Quantum Max Cut on a graph with 10 vertices and 16 edges

On 10 qubits, hᵢⱼ = (1 − SWAPᵢⱼ)/2 projects on a singlet. Bound the top eigenvalue λ of Σ hᵢⱼ over the 16 edges 1–2, 1–8, 2–3, 2–6, 3–4, 3–9, 3–10, 4–5, 4–6, 5–6, 5–10, 6–7, 7–8, 7–10, 8–9, 9–10.

Bounds are rounded outwards (lower ones down, upper ones up). Percentages come from the printed bounds, and the share of λ that the matching achieves is rounded down.

Any state's score bounds λ from below. A maximum cut, {1,3,6,8,10} | {2,4,5,7,9}, misses 1–8, 3–10, 4–5, and scores 13/2 as a product state. Singlets on the matching 1–2, 3–10, 4–5, 6–7, 8–9 leave 1/4 on the other edges, and score 5 + 11/4 = 7.75.

From above, a star of d edges has Σh ≤ (d+1)/2, so the positive parts of 2⟨h⟩ − 1 form a fractional matching. Its dual, yᵢ + yⱼ ≥ 1 with y = 1/2 on every vertex, gives λ ≤ (16 + 5)/2 = 10.5.

Squares of Hermitian operators are nonnegative, and expand by h² = h and {hᵢⱼ, hᵢₖ} = (hᵢⱼ + hᵢₖ − hⱼₖ)/2.
  (6 − 4h₁,₂ − 2h₂,₃ − 3h₂,₆)² = 36 − 22h₁,₂ − 13h₂,₃ − 18h₂,₆ − 4h₁,₃ − 6h₁,₆ − 3h₃,₆, weight 9
  (8 − 2(h₂,₃ + h₃,₁₀) − 5h₃,₄ − 4h₃,₉)² = 64 − 17(h₂,₃ + h₃,₁₀) − 35h₃,₄ − 30h₃,₉ − 5(h₂,₄ + h₄,₁₀) − 4(h₂,₉ + h₉,₁₀) − 2h₂,₁₀ − 10h₄,₉, weight 5
  (5 − 3(h₃,₄ + h₄,₅) − 2h₄,₆)² = 25 − 13.5(h₃,₄ + h₄,₅) − 10h₄,₆ − 4.5h₃,₅ − 3(h₃,₆ + h₅,₆), weight 2
  (6 − 3h₄,₅ − 2h₅,₆ − 4h₅,₁₀)² = 36 − 18h₄,₅ − 13h₅,₆ − 22h₅,₁₀ − 3h₄,₆ − 6h₄,₁₀ − 4h₆,₁₀, weight 1
  (3 − (h₂,₆ + h₄,₆ + h₅,₆) − 2h₆,₇)² = 9 − 3(h₂,₆ + h₄,₆ + h₅,₆) − 5h₆,₇ − 0.5(h₂,₄ + h₂,₅ + h₄,₅) − (h₂,₇ + h₄,₇ + h₅,₇), weight 10
  (3 − 2h₆,₇ − (h₇,₈ + h₇,₁₀))² = 9 − 6h₆,₇ − 3.5(h₇,₈ + h₇,₁₀) − (h₆,₈ + h₆,₁₀) − 0.5h₈,₁₀, weight 25
  (7 − 4(h₁,₈ + h₈,₉) − 2h₇,₈)² = 49 − 28(h₁,₈ + h₈,₉) − 16h₇,₈ − 4(h₁,₇ + h₇,₉) − 8h₁,₉, weight 7
  (9 − 2h₃,₁₀ − 5h₅,₁₀ − 3h₇,₁₀ − 4h₉,₁₀)² = 81 − 20h₃,₁₀ − 42.5h₅,₁₀ − 28.5h₇,₁₀ − 36h₉,₁₀ − 5h₃,₅ − 3h₃,₇ − 4h₃,₉ − 7.5h₅,₇ − 10h₅,₉ − 6h₇,₉, weight 4
  (3 − 2(h₃,₉ + h₃,₁₀ + h₉,₁₀))² = 9 − 6(h₃,₉ + h₃,₁₀ + h₉,₁₀), weight 6
  (3 − 2(h₄,₅ + h₄,₆ + h₅,₆))² = 9 − 6(h₄,₅ + h₄,₆ + h₅,₆), weight 25
The weighted sum is ≥ 0, with constant 9×36 + 5×64 + 2×25 + 36 + 10×9 + 25×9 + 7×49 + 4×81 + 6×9 + 25×9 = 1991. Dropping non-edges, each coefficient of −h should reach 201:
  1–2: 9×22 = 198, short by 3
  1–8: 7×28 = 196, short by 5
  2–3: 9×13 + 5×17 = 202
  2–6: 9×18 + 10×3 = 192, short by 9
  3–4: 5×35 + 2×13.5 = 202
  3–9: 5×30 + 4×4 + 6×6 = 202
  3–10: 5×17 + 4×20 + 6×6 = 201
  4–5: 2×13.5 + 18 + 10×0.5 + 25×6 = 200, short by 1
  4–6: 2×10 + 3 + 10×3 + 25×6 = 203
  5–6: 2×3 + 13 + 10×3 + 25×6 = 199, short by 2
  5–10: 22 + 4×42.5 = 192, short by 9
  6–7: 10×5 + 25×6 = 200, short by 1
  7–8: 25×3.5 + 7×16 = 199.5, short by 1.5
  7–10: 25×3.5 + 4×28.5 = 201.5
  8–9: 7×28 = 196, short by 5
  9–10: 5×4 + 4×36 + 6×6 = 200, short by 1
Since h ≤ 1, λ ≤ (1991 + 37.5)/201 < 10.0921.

Diagonalization certifies 9.02311 ≤ λ ≤ 9.02312. Measured from the lower end, the stars are 16% off and these squares 12%. At level k of a hierarchy, a semidefinite program finds the best sum of squares of degree-k polynomials in Paulis or swaps:
  Pauli level 1 (45 moments): λ ≤ 12.7696, 42% off
  swap level 1 (675 moments, 0.1 s): λ ≤ 9.2958, 3.0% off
  Pauli level 2 (675 moments, 0.3 s): λ ≤ 9.1167, 1.0% off
  swap level 1 plus products of two edges (2669 moments, 6 s): λ ≤ 9.02312, <0.001% off

Uncertified ⟨h⟩ at swap level 1 (in brackets, the top eigenstate): 0.76 (0.90) on 1–2, 0.54 (0.34) on 1–8, 0.54 (0.48) on 2–3, 0.55 (0.37) on 2–6, 0.77 (0.86) on 3–4, 0.45 (0.33) on 3–9, 0.38 (0.40) on 3–10, 0.51 (0.41) on 4–5, 0.42 (0.33) on 4–6, 0.52 (0.64) on 5–6, 0.70 (0.73) on 5–10, 0.68 (0.72) on 6–7, 0.58 (0.59) on 7–8, 0.61 (0.58) on 7–10, 0.75 (0.82) on 8–9, 0.55 (0.54) on 9–10. The relaxation puts 12.034 on the 36 pairs within {2…10}, where a total spin ≥ 1/2 allows (9 − 1)(9 + 3)/8 = 12. That constraint alone gives 9.2944, closing 1% of the gap.

Total spin 5 scores 0. For each lower total spin S, the top eigenvalue, and its bound from swap level 1 with ⟨hS²⟩ = S(S+1)⟨h⟩ imposed:
  S = 4, irrep [9,1], dimension 10 − 1 = 9: 2.979; bound 3.071
  S = 3, irrep [8,2], dimension 45 − 10 = 35: 5.520; bound 5.760
  S = 2, irrep [7,3], dimension 120 − 45 = 75: 7.361; bound 7.736
  S = 1, irrep [6,4], dimension 210 − 120 = 90: 8.728; bound 8.987
  S = 0, irrep [5,5], dimension 252 − 210 = 42: 9.023; bound 9.237
Only S = 0 has a bound reaching λ.

By the printed squares alone, the matching achieves 7.75/10.0921 ≥ 76.7% of λ.